Zero-point isotope shift between ⁶⁹Ga⁸⁰Se and ⁷¹Ga⁸⁰Se

The ²Σ⁺ state of ⁶⁹Ga⁸⁰Se, not rotating and with electron spin ignored, is modelled in cm⁻¹ on the whole line by

H = −1.31645 d²/dx² + V, V = 21300y² + 1200y³ − 1000y⁴ − 1100y⁵, y = 1 − e⁻ˣ < 1.

Here x = 1.7(r − 2.208) for a bond length r in Å, and the reduced mass 37.0076 u gives the kinetic coefficient K = 1.31645. V was fitted to CCSD(T)/def2-TZVPP energies from 2.03 to 2.52 Å (rms error 1 cm⁻¹ about its unrounded minimum) and made to keep a single well outside that range; the rounded numbers define H.

For ⁷¹Ga⁸⁰Se (reduced mass 37.5763 u) V is the same and K = 1.29652. With E(K) the lowest eigenvalue, bound Δ = E(1.31645) − E(1.29652), and the rms spread of r in ⁶⁹Ga⁸⁰Se. All claims are about this model, not about experiment.

Bounds, including derived ones and any figure marked "at least", are rounded outwards (lower ones down, upper ones up). Percentages of Δ come from the printed bounds, and ⟨V⟩ is the printed upper bound less the kinetic energy.

Sturm's theorem gives V ≥ 20216(y + 0.00042)² − 0.07, a Morse curve, so at each K used below

E(K) ≥ 1.00042√(20216K) − K/4 − 0.07.

This is 162.80 for ⁶⁹Ga⁸⁰Se and 161.57 for ⁷¹Ga⁸⁰Se. The state exp(−px − be⁻ˣ) has kinetic energy Kp/2. For ⁶⁹Ga⁸⁰Se, p = 126.64 and b = 127.1 give 83.35761 and ⟨V⟩ ≈ 83.73625, so E ≤ 167.09386, with energy variance 0.5238. For ⁷¹Ga⁸⁰Se, p = 127.54 and b = 128 give 82.67908 and ⟨V⟩ ≈ 83.14787, so E ≤ 165.82695, with energy variance 0.5242. From V ≥ 20200y² − 2, the next levels are at least 484.2 and 480.5. Temple's inequality subtracts 0.5238/317.11 and 0.5242/314.67, leaving the lower bounds 167.09220 and 165.82527.

Subtracting gives −3.1 ≤ Δ ≤ 5.6 with the Morse bound, which does not even fix the sign. But H is linear in K, so E(K) is concave, and the slope Δ/0.01993 lies between those of chords reaching a distance h further out on either side, to fictitious masses. Errors in E are then multiplied by 0.01993/h, while curvature costs more as h grows. With h = 0.6, the Morse formula gives E(1.91645) ≥ 196.36 and E(0.69652) ≥ 118.46, so

(196.36 − 167.09386)/0.6 ≤ Δ/0.01993 ≤ (165.82695 − 118.46)/0.6, or 0.97 ≤ Δ ≤ 1.58.

The table repeats this with three grades of bound on E, each also calculated at the fictitious masses. The last multiplies the trial state by a sextic in y (4 ms per mass), which gives [167.0933453, 167.0933454] and [165.8263973, 165.8263974] for the two real ones.

Δ from | Morse | Temple | Temple, 7 functions
subtraction | [−3.1, 5.6] | [1.2652, 1.2686] | [1.2669479, 1.2669481]
h = 0.6 | [0.97, 1.58] | [1.14, 1.47] | [1.14, 1.47]
h = 0.2 | [0.75, 1.72] | [1.21, 1.33] | [1.21, 1.33]
h = 0.05 | [−0.5, 3.0] | [1.249, 1.286] | [1.250, 1.285]
h = 0.01 | [−8, 10] | [1.256, 1.278] | [1.259, 1.275]
h = 0.003 | [−28, 30] | [1.250, 1.284] | [1.261, 1.273]

With the Morse bound, chords at h = 0.6 narrow the width from 687% of Δ to 48%. With Temple's, subtraction (0.27% of Δ) beats the best chords (1.7%, at h = 0.01). With 7 functions, subtraction (1.6×10⁻⁵% of Δ) beats the best chords (0.95%, at h = 0.003). The table's best ends give 1.2669479 ≤ Δ ≤ 1.2669481 cm⁻¹. The harmonic rule √21300·(√1.31645 − √1.29652) = 1.272384 is too high by at least 0.0054; less the Morse term 0.01993/4 it is 1.267402, too high by at least 0.00045.

The slope dE/dK is ⟨−d²/dx²⟩. Chords to K = 1.31645 ± 0.001, with 11 functions, put it between 63.315 and 63.34, so Heisenberg's inequality gives Var x ≥ 1/(4·63.34). In the other direction, the sum rule Σₙ(Eₙ − E₀)|x₀ₙ|² = 1.31645 gives Var x ≤ 1.31645/(E₁ − E₀). From V ≥ 20200y² − 2, E₂ ≥ 805, and Lehmann's method with 10 functions proves E₁ − E₀ ≥ 332.291. Dividing by the scale 1.7 Å⁻¹, the rms spread of r in ⁶⁹Ga⁸⁰Se lies in [3.6955, 3.7025] pm. A grid solution has 3.6992 pm, with 0.35% of the sum rule beyond n = 1 (both uncertified). The harmonic value 3.68801 pm is too low by at least 0.0074 pm.

Gaps and ratios use the printed bounds unless stated. Intermediate decimals and uncertified values are each rounded from full precision, but the Morse term is subtracted from the harmonic rule as printed.